Two atoms in a one-dimensional trap with a point barrier

Atoms A and B of masses 1 and 2 move on a continuous line, each in a harmonic trap with ħ = ω = 1, at whose centre sits a fixed point barrier C. Pairs repel by gδ(x − x′), with g(AB) = 3, g(AC) = 10 and g(BC) = 1. E is the second level of even parity.

Bounds are rounded outwards (lower ones down, upper ones up). Gaps come from the printed numbers.

In mass-scaled coordinates this is a plane oscillator, where a pair of reduced mass μ makes a δ line of strength γ = g√μ: 3√(2/3) = 2.4495 for AB, 10√1 = 10.000 for AC and 1√2 = 1.4142 for BC. Each ordering fills a wedge of angle φ, with cos²φ = (2/3) × 1/1² = 2/3 (35.264°) for BAC, cos²φ = (2/3) × 2/2² = 1/3 (54.736°) for ABC and φ = 90° for ACB. Free levels are 1, 3, 3, 3, 5, 5, 5, 5, …, and hard cores on all three pairs give 1 + 180°/54.736° in ABC, so 3 ≤ E ≤ 4.289.

In the free states with (2, 0), (1, 1) and (0, 2) quanta along and across AB, √π V = 2.4495 × [[1, 0, 0], [0, 0, 0], [0, 0, 1/2]] + 10.000 × [[1/2, 1/3, 1/3], [1/3, 2/3, 0], [1/3, 0, 1/3]] + 1.4142 × [[1/3, 0, 1/3], [0, 2/3, −1/3], [1/3, −1/3, 1/2]] ≈ [[7.921, 3.333, 3.805], [3.333, 7.609, −0.471], [3.805, −0.471, 5.265]], with eigenvalues 1.568, 7.096 and 12.131, so first order estimates 3 + 1.568/√π = 3.885.

Weinstein weakens each line by letting it act on only n Hermite modes. With G their free resolvent, each negative eigenvalue of 1/γ + G(ε) is a level lifted above ε. Take ε = 3.11 and the mode exp(−x²/2), which leaves 2.61 for the motion across. On one line G = Γ(−1.055)/2Γ(−0.555) = −2.4866. Between lines √π G = Σⱼ C(2j, j) 4⁻ʲ cos²ʲφ/(2j + 1 − ε):
AB and AC: −1/2.11 − (1/3)/0.11 + (1/6)/1.89 + (5/54)/3.89 + (35/648)/5.89 + …, so the whole series gives G = −1.9040
AB and BC: −1/2.11 − (1/6)/0.11 + (1/24)/1.89 + (5/432)/3.89 + (35/10368)/5.89 + …, so G = −1.1077
AC and BC: −1/2.11, so G = −0.2674.
On AB, AC and BC, 1/γ + G = [[0.4082 − 2.4866, −1.9040, −1.1077], [−1.9040, 0.1000 − 2.4866, −0.2674], [−1.1077, −0.2674, 0.7071 − 2.4866]], with eigenvalues −4.49, −1.70 and −0.056. Of four free levels under 3.11, one can stay, so E ≥ 3.11. At 3.16, [[−1.267, −1.362, −0.834], [−1.362, −1.575, −0.261], [−0.834, −0.261, −0.968]] lifts two of four, too few.

Rayleigh–Ritz with polynomials in each wedge's polar coordinates gives upper bounds. Gaps are relative to the shift from 3, about 0.516.
n | trial functions | lower | upper | gap | time
1 | hard cores | 3.11 | 4.29 | 229% | 0.12 s
2 | 19 | 3.513 | 3.548 | 6.8% | 0.14 s
4 | 61 | 3.51543 | 3.51580 | 0.072% | 0.18 s
8 | 127 | 3.515658 | 3.515750 | 0.018% | 0.25 s
16 | 271 | 3.515719 | 3.515749 | 0.0058% | 0.54 s
32 | 433 | 3.5157392 | 3.5157488 | 0.0019% | 2.1 s
So 3.5157392 ≤ E ≤ 3.5157488. Eight modes give 3.000 without AB (whose trial ⟨V⟩ is 0.202), 3.410 without AC (whose trial ⟨V⟩ is 0.003) and 3.340 without BC (whose trial ⟨V⟩ is 0.141).

The same methods enclose the other low levels of this symmetry.
level | free | bounds (lower at n = 8) | all cores hard
lowest | 1 | [2.5762, 2.5774] | 1 + 180°/90.000° ≈ 3.000 in ACB
third | 3 | [4.4986, 4.5021] | 3 + 180°/90.000° ≈ 5.000 in ACB
fourth | 3 | [4.590190, 4.590220] | 1 + 360°/90.000° ≈ 5.000 in ACB
fifth | 5 | [5.338971, 5.338984] | 1 + 180°/35.264° ≈ 6.104 in BAC
sixth | 5 | [5.47992, 5.48015] | 3 + 180°/54.736° ≈ 6.289 in ABC

Scaling all couplings:
g(AB), g(AC), g(BC) | lower at n = 16 | upper
0.3, 1, 0.1 | 3.0805711 | 3.0805714
1.5, 5, 0.5 | 3.312521 | 3.312534
6, 20, 2 | 3.772787 | 3.772817
30, 100, 10 | 4.1678237 | 4.1678250